Where the heavier nuclei go in HeH₄⁵⁺ as a piece of the simple cubic lattice

Sites 1–5 are fixed at (0,1,0), (1,0,0), (1,1,0), (1,1,1) and (1,1,2), in units of 1.4. Arrangement I has He on 1; II has He on 3; III has He on 4; IV has He on 5. The other sites hold protons. An electron in ℝ³ has H = −½Δ − Σ Zᵢ/rᵢ in atomic units, Zᵢ being the 5 charges and rᵢ its distances to them. How do I, II, III and IV rank by the ground energy E, and by E + U with the nuclear repulsion U?

Bounds are rounded outwards (lower ones down, upper ones up). Differences and the percentage come from the printed bounds.

First, each one's point group, its repulsion, and the upper bound from an atomic orbital exp(−Zᵢrᵢ) on the best site:
I (C₁): U = 5/1.4 + 5/√3.92 + 1/2.8 + 3/√9.8 is in [7.412267, 7.412268]. Site 1 feels the potential 1/1.4 + 2/1.98 + 1/3.13 ≈ 2.04, and gives E ≤ −4.03.
II (Cs): U = 7/1.4 + 3/√3.92 + 2/2.8 + 2/√9.8 is in [7.868391, 7.868392]. Site 3 feels the potential 3/1.4 + 1/2.8 ≈ 2.50, and gives E ≤ −4.46.
III (Cs): U = 6/1.4 + 5/√3.92 + 1/2.8 + 2/√9.8 is in [7.807115, 7.807116]. Site 4 feels the potential 2/1.4 + 2/1.98 ≈ 2.44, and gives E ≤ −4.41.
IV (Cs): U = 5/1.4 + 3/√3.92 + 2/2.8 + 4/√9.8 is in [7.078696, 7.078697]. Site 5 feels the potential 1/1.4 + 1/2.8 + 2/3.13 ≈ 1.71, and gives E ≤ −3.70.

By Lieb's monotonicity theorem, E can't fall if none of the 10 distances shrinks. No matching of equal nuclei does that for any two of I, II, III and IV.

Write E = −k²/2. Relative to −½Δ + k²/2, each k/rᵢ has the eigenvalue 1/n on the nth shell of Sturmians (hydrogen orbitals with exponent k) about its site. Raising these to 1/(N+1) past shell N can only strengthen the attraction, and dropping them only weaken it, so finite matrices enclose E (Birman–Schwinger). The table has these enclosures, and how many of the 6 pairs they order.
N | I | II | III | IV | by E | by E+U | time
2 | [−5.61, −2.94] | [−5.69, −3.23] | [−5.65, −3.07] | [−5.60, −2.63] | 0 | 0 | 50 ms
4 | [−4.46, −3.86] | [−4.77, −4.23] | [−4.66, −4.19] | [−4.25, −3.52] | 0 | 0 | 80 ms
6 | [−4.29, −4.10] | [−4.64, −4.46] | [−4.55, −4.40] | [−3.99, −3.74] | 5 | 0 | 0.2 s
9 | [−4.238, −4.175] | [−4.595, −4.540] | [−4.508, −4.460] | [−3.907, −3.824] | 6 | 4 | 1.9 s

N = 9 leaves open I/IV, II/III in E + U. The ground state is invariant under its point group, and the same shells give a floor ρ under the second invariant level. So an invariant Gaussian trial function with variance σ² has Temple's E ≥ ⟨H⟩ − σ²/(ρ − ⟨H⟩).
I: 565 functions (10 s) give E ≤ ⟨H⟩ ≤ −4.2130862 and σ² ≤ 8.68×10⁻⁵; with ρ = −3.29, E(I) ≥ −4.2130862 − 8.68×10⁻⁵/0.9230862 ≥ −4.213181.
II: 359 functions (7.1 s) give E ≤ ⟨H⟩ ≤ −4.5744692 and σ² ≤ 0.000129; with ρ = −3.1, E(II) ≥ −4.5744692 − 0.000129/1.4744692 ≥ −4.574557.
III: 359 functions (7.1 s) give E ≤ ⟨H⟩ ≤ −4.489398 and σ² ≤ 0.000122; with ρ = −3.32, E(III) ≥ −4.489398 − 0.000122/1.169398 ≥ −4.48951.
IV: 359 functions (7.0 s) give E ≤ ⟨H⟩ ≤ −3.872316 and σ² ≤ 9.49×10⁻⁵; with ρ = −3.4, E(IV) ≥ −3.872316 − 9.49×10⁻⁵/0.472316 ≥ −3.87252.

With the best bounds above, the differences in E are III − II in [0.08495, 0.08516], I − III in [0.27621, 0.27643] and IV − I in [0.34056, 0.34087]. So II < III < I < IV. The widest enclosure is 0.029% of the least difference between II and IV, 0.7019492. The differences in E + U are IV − I in [0.00699, 0.00730], II − IV in [0.08745, 0.08775] and III − II in [0.02368, 0.02389]. So I < IV < II < III. I beats IV and II beats III in spite of more repulsion.